Casimir bounds for spins 3/2 on a pair of butterflies sharing a wing tip

All 7 sites have spin s = 3/2. H = Σ J Sᵢ·Sⱼ over 10 bonds:
J = 2 on 1–3, 2–3, 5–7, 6–7
J = 1 on 1–2, 5–6
J = −1 on 1–4, 2–4, 4–5, 4–6
Bound E₀, the lowest of its 16,384 energies, by splitting H into solvable pieces.

Bounds are rounded outwards (lower ones down, upper ones up). Gaps, the slack and its shares come from the printed numbers.

If H is a sum of pieces, E₀ is at least the sum of their lowest eigenvalues. S(A) sums the spins on the sites A, so S(A)² = Σ s(s+1) + 2Σ Sᵢ·Sⱼ. Two such spins of sizes a and b, coupled to c (written a ⊗ b → c), have S(A)·S(B) = [c(c+1) − a(a+1) − b(b+1)]/2. Images are under the 8 symmetries generated by (5 6), (1 2) and (1 5)(2 6)(3 7).

Minimizing each bond, E₀ ≥ −2×(3/2)×(3/2 + 1) − 4×2×(3/2)×(3/2 + 1) − 4×(3/2)×(3/2) = −46.5. That would need S₁·S(2,3) = −2×3.75 = −7.5, below its minimum −6.

A star is a site with some of its neighbours. A linear program shares the couplings among stars:
  0.5 S₁·S(2,3) ≥ −0.5×(3/2)×(3 + 1) = −3; likewise S₂·S(1,3), S₅·S(6,7) and S₆·S(5,7)
  1.5 S₃·S(1,2) ≥ −1.5×(3/2)×(3 + 1) = −9; likewise S₇·S(5,6)
  −S₁·S₄ ≥ −(3/2)×(3/2) = −2.25; likewise S₂·S₄, S₄·S₅ and S₄·S₆
Pairs in several pieces get their full J: 2×0.5 = 1 on 1–2; 1.5 + 0.5 = 2 on 1–3 (and pairs equivalent by symmetry). So E₀ ≥ −4×3 − 2×9 − 4×2.25 = −39. No weights do better: ⟨Sᵢ·Sⱼ⟩ = −3 on 1–2, 1–3, 2–3, 5–6, 5–7, 6–7; 2.25 on 1–4, 2–4, 4–5, 4–6 obeys all such inequalities at this energy. But it makes S(1,2,3)² = 11.25 + 2×(−3×3) = −6.75, below its minimum 0.75.

Adding triangles:
  0.5 S(1,2,3)² ≥ 0.5×(1/2)×(3/2) = 0.375; likewise S(5,6,7)²
  S₃·S(1,2) ≥ −(3/2)×(3 + 1) = −6; likewise S₇·S(5,6)
  −S₁·S₄ ≥ −(3/2)×(3/2) = −2.25; likewise S₂·S₄, S₄·S₅ and S₄·S₆
Pairs in several pieces get their full J: 2×1 = 2 on 1–3 (and pairs equivalent by symmetry). Subtract the squares' s(s+1) terms, 3×3.75 = 11.25. So E₀ ≥ 2×0.375 − 2×6 − 4×2.25 − 11.25 = −31.5. Bicliques such as S(1,2)·S(3,4) gain nothing.

S(A)², S(B)² and S(A)·S(B) commute, so mixed pieces are solvable too, bonded or not:
  2 S₃·S(1,2) + 0.5 S(1,2)² is least at 3/2 ⊗ 3 → 3/2: 2×(−6) + 0.5×12 = −6 [2 images]
  −S₁·S₄ ≥ −(3/2)×(3/2) = −2.25; likewise S₂·S₄, S₄·S₅ and S₄·S₆
Subtract the squares' s(s+1) terms, 2×3.75 = 7.5. So E₀ ≥ −2×6 − 4×2.25 − 7.5 = −28.5.

Any state's mean energy bounds E₀ from above. A collinear state with 3, 7 down frustrates 1–2, 5–6 and gives −4×4.5 − 4×2.25 + 2×2.25 = −22.5. In a coupled state Sᵢ acts as gᵢS(A) (projection theorem), with g = 1 at first. Joining A to B adds the energy K times the product S(A)·S(B), where K = Σ J gᵢgⱼ over the bonds between them:
  Align S(1,2) to 3: g = 1/2, inner bonds 1×2.25 = 2.25.
  Align S(5,6) to 3: g = 1/2, inner bonds 1×2.25 = 2.25.
  S(1,2) with S₃, 3 ⊗ 3/2 → 3/2: product (3.75 − 12 − 3.75)/2 = −6, K = 2×2×(1/2) = 2, energy −12; g scales by (12 − 6)/3.75 = 8/5 and −3/5.
  S(5,6) with S₇, 3 ⊗ 3/2 → 3/2: product (3.75 − 12 − 3.75)/2 = −6, K = 2×2×(1/2) = 2, energy −12; g scales by (12 − 6)/3.75 = 8/5 and −3/5.
  S(1,2,3) with S(5,6,7), 3/2 ⊗ 3/2 → 3: product (12 − 3.75 − 3.75)/2 = 2.25, K = 0, energy 0; g scales by 1/2 and 1/2.
  S(1,2,3,5,6,7) with S₄, 3 ⊗ 3/2 → 9/2: product (24.75 − 12 − 3.75)/2 = 4.5, K = −4×1×(2/5) = −1.6, energy −7.2.
So E₀ ≤ 2×2.25 − 2×12 − 7.2 = −26.7, with S = 9/2.

method | certified E₀ | relative gap to −27.465
10 bonds | ≥ −46.500 | 69%
+ 29 stars | ≥ −39.000 | 42%
+ 4 triangles | ≥ −31.500 | 15%
+ 2 bicliques | ≥ −31.500 | 15%
6 pieces as above | ≥ −28.500 | 3.8%
SDP, ⟨O†O⟩ ≥ 0 for O linear in the spins (7 moments, <0.1 s) | ≥ −37.501 | 37%
SDP, O quadratic (61 moments, <0.1 s) | ≥ −27.491 | 0.095%
collinear | ≤ −22.500 | 18%
coupled | ≤ −26.700 | 2.8%
diagonalization (blocks ≤ 426, 0.1 s) | −27.466 to −27.465 | 0

Uncertified ⟨Sᵢ·Sⱼ⟩, averaged over images, in the ground state (coupled state in brackets): 2.25 (2.25) on 1–2, −2.95 (−3.00) on 1–3, 2.09 (1.80) on 1–4. The last split's slack, −27.465 + 28.5 = 1.035, divides among its pieces by how far their means in that state (from unrounded correlations) exceed their minima:
piece | mean | minimum | share with images
−S₁·S₄ | −2.091 | −2.25 | 61%
2 S₃·S(1,2) + 0.5 S(1,2)² | −5.801 | −6 | 38%
Rounding makes the shares total 99%.

Diagonalization finds S = 9/2 for the ground state. It puts other total spins, led by 7/2, above −25.726, so at least 1.739 higher.